Jaynes–Cummings–Hubbard model on the two-leg ladder at filling 1/2

Each site of the infinite two-leg ladder holds any number of photons a, and one two-level atom with lowering operator σ, so that n = a†a + σ†σ counts excitations. A site has 2 leg bonds and 1 rung bond.
H = −Σ_leg K_ij − ¼ Σ_rung K_ij + Σ u_i, with K_ij = a_i†a_j + h.c. and u = −5(a†σ + σ†a).
Bound e, the lowest energy per site at mean density ⟨n⟩ = 1/2.

Bounds and percentage ranges are rounded outwards (lower ends down, upper ends up), and the tail's coefficients down. Gaps and other percentages come from the printed numbers.

Anderson's bound writes H as a sum of overlapping cluster Hamiltonians h, each at least its lowest level. A chemical potential handles the density: replacing u by v = u + 6n shifts e by 3. Each h conserves N = Σ n, so small N can be diagonalized (levels at or near the minimum are rounded down, to certified floors). For the tail of large N, h is bounded by a sum of one-site floors, since ±K_ij ≤ n_i + n_j, and a tangent to the lower polariton, −5√n, gives u ≥ −11/4 − (25/11)n.
A leg bond has h = −K₁₂ + (4/9)(v₁ + v₂). On |σ, σ⟩, |a, σ⟩, |a, a⟩, |aσ, 0⟩, |a², 0⟩ (symmetrized) it is [16/3, −(20/9)√2, 0, 0, 0; −(20/9)√2, 16/3, −(20/9)√2, −1, 0; 0, −(20/9)√2, 16/3, 0, −2; 0, −1, 0, 16/3, −(20/9)√2; 0, 0, −2, −(20/9)√2, 16/3]. For N = 0…3 the lowest levels are 0, −0.1112, 0.104, 0.724. For whole n the floor is (65/99)n − 11/9 ≥ 0.6n − 11/9 on each end, so h ≥ 0.6N − 22/9, which is at least −0.0445 from N = 4 on.
A rung bond has 1/4 times the h of a leg bond.
So e ≥ −3 − 0.1112 + 1/2 × (−0.0278) ≥ −3.126.

For the star of bonds around a site, let h be 0.5u + 2.94n at the centre, plus the mean of 0.42u + 2.52n − K over its 2 leg neighbours, plus 0.08u + 0.45n − 0.125K for its rung neighbour. For N = 0…5 the lowest levels are 0, −0.097, −0.0983, −0.044, 0.101, 0.318, and none is below 0.571 from there to N = 18. For whole n the floor is 0.67863n − 1.375 ≥ 0.14n − 1.375 on the centre, 0.28272n − 0.5775 ≥ 0.14n − 0.5775 on each of 2 tips and (63/440)n − 0.22 ≥ 0.14n − 0.22 on one tip, so h ≥ 0.14N − 2.75, which is at least −0.09 from N = 19 on. The stars add up to H with u replaced by u + 5.91n, so e ≥ −2.955 − 0.0983 ≥ −3.054.

Trial states bound e from above. The best Gutzwiller product of one-site states that was found has probabilities P(0), P(1), … ≈ 0.547, 0.409, 0.042, 0.002, <0.001, … with |⟨a⟩| = 0.54 and |⟨σ⟩| = 0.37. From its unrounded amplitudes, on-site energy −2.321 and hopping −0.6657 give e ≤ −2.986. Products of clusters of 2 sites, holding 1/2 of the leg bonds, give −2.993. Matrix-product states of bond dimension 2, 4, 8 and 12 give −2.999, −3.009, −3.010 and −3.011.

In the table, a cluster's bonds first have equal weights within a class, each with its share of its ends. Then each u, n and bond gets its own weight. The chemical potential is optimized for every entry. Sectors up to the listed N (lower for a row's smaller clusters) are certified one by one, on symmetric states, which hold the lowest level by Perron–Frobenius. A double star is a bond and every bond that touches it. 'With all neighbours' adds every adjacent site, and all bonds among them. An asterisk means that the tail's floor is reached, so a higher N could do better. Gaps from the reweighted bounds to −3.011 are relative to T = 0.658, the size of the hopping energy in the matrix-product state.
clusters | sites | N ≤ | states in the largest sector | e ≥ (equal) | e ≥ (reweighted) | gap | seconds
bonds | 2, 2 | 18 | 37 | −3.126 | −3.126 | 17% | 0.2
pairs of adjacent bonds of one class + rung bonds | 3, 2 | 8 | 137 | −3.065 | −3.063 | 7.9% | 0.4
stars | 4 | 17 | 6886 | −3.639* | −3.053* | 6.4% | 3
4-rings | 4 | 10 | 695 | −3.078 | −3.078 | 10% | 0.3
double stars | 6, 6 | 12 | 71073 | −3.987* | −3.042* | 4.7% | 20
two 4-rings on one bond | 6 | 15 | 106348 | −3.041 | −3.040* | 4.4% | 32
bonds with all neighbours | 6, 6 | 12 | 71073 | −3.194* | −3.042* | 4.7% | 25

For the two 4-rings on one bond, leaving the weights of n, of u or of the bonds unoptimized gives −3.041, −3.041 or −3.041. With all weights free, also making equivalent sites agree on every P(n) up to n = 4 adds nothing visible. Thus −3.040 ≤ e ≤ −3.011, and the Gutzwiller bound is too high by 3.7% to 8.3% of T.

With the hopping scaled by s, using reweighted pairs of adjacent bonds of one class + rung bonds:
s | e ≥ | Gutzwiller e ≤
1/4 | −2.615 | −2.582
1/2 | −2.750 | −2.692
3/4 | −2.900 | −2.828
5/4 | −3.238 | −3.160
3/2 | −3.421 | −3.345
2 | −3.812 | −3.743
As e is concave in s, the true hopping energy at s = 1 is at least (−3.812 + 3.011)/1 = −0.801 and at most (−3.011 + 2.615)/0.75 = −0.528.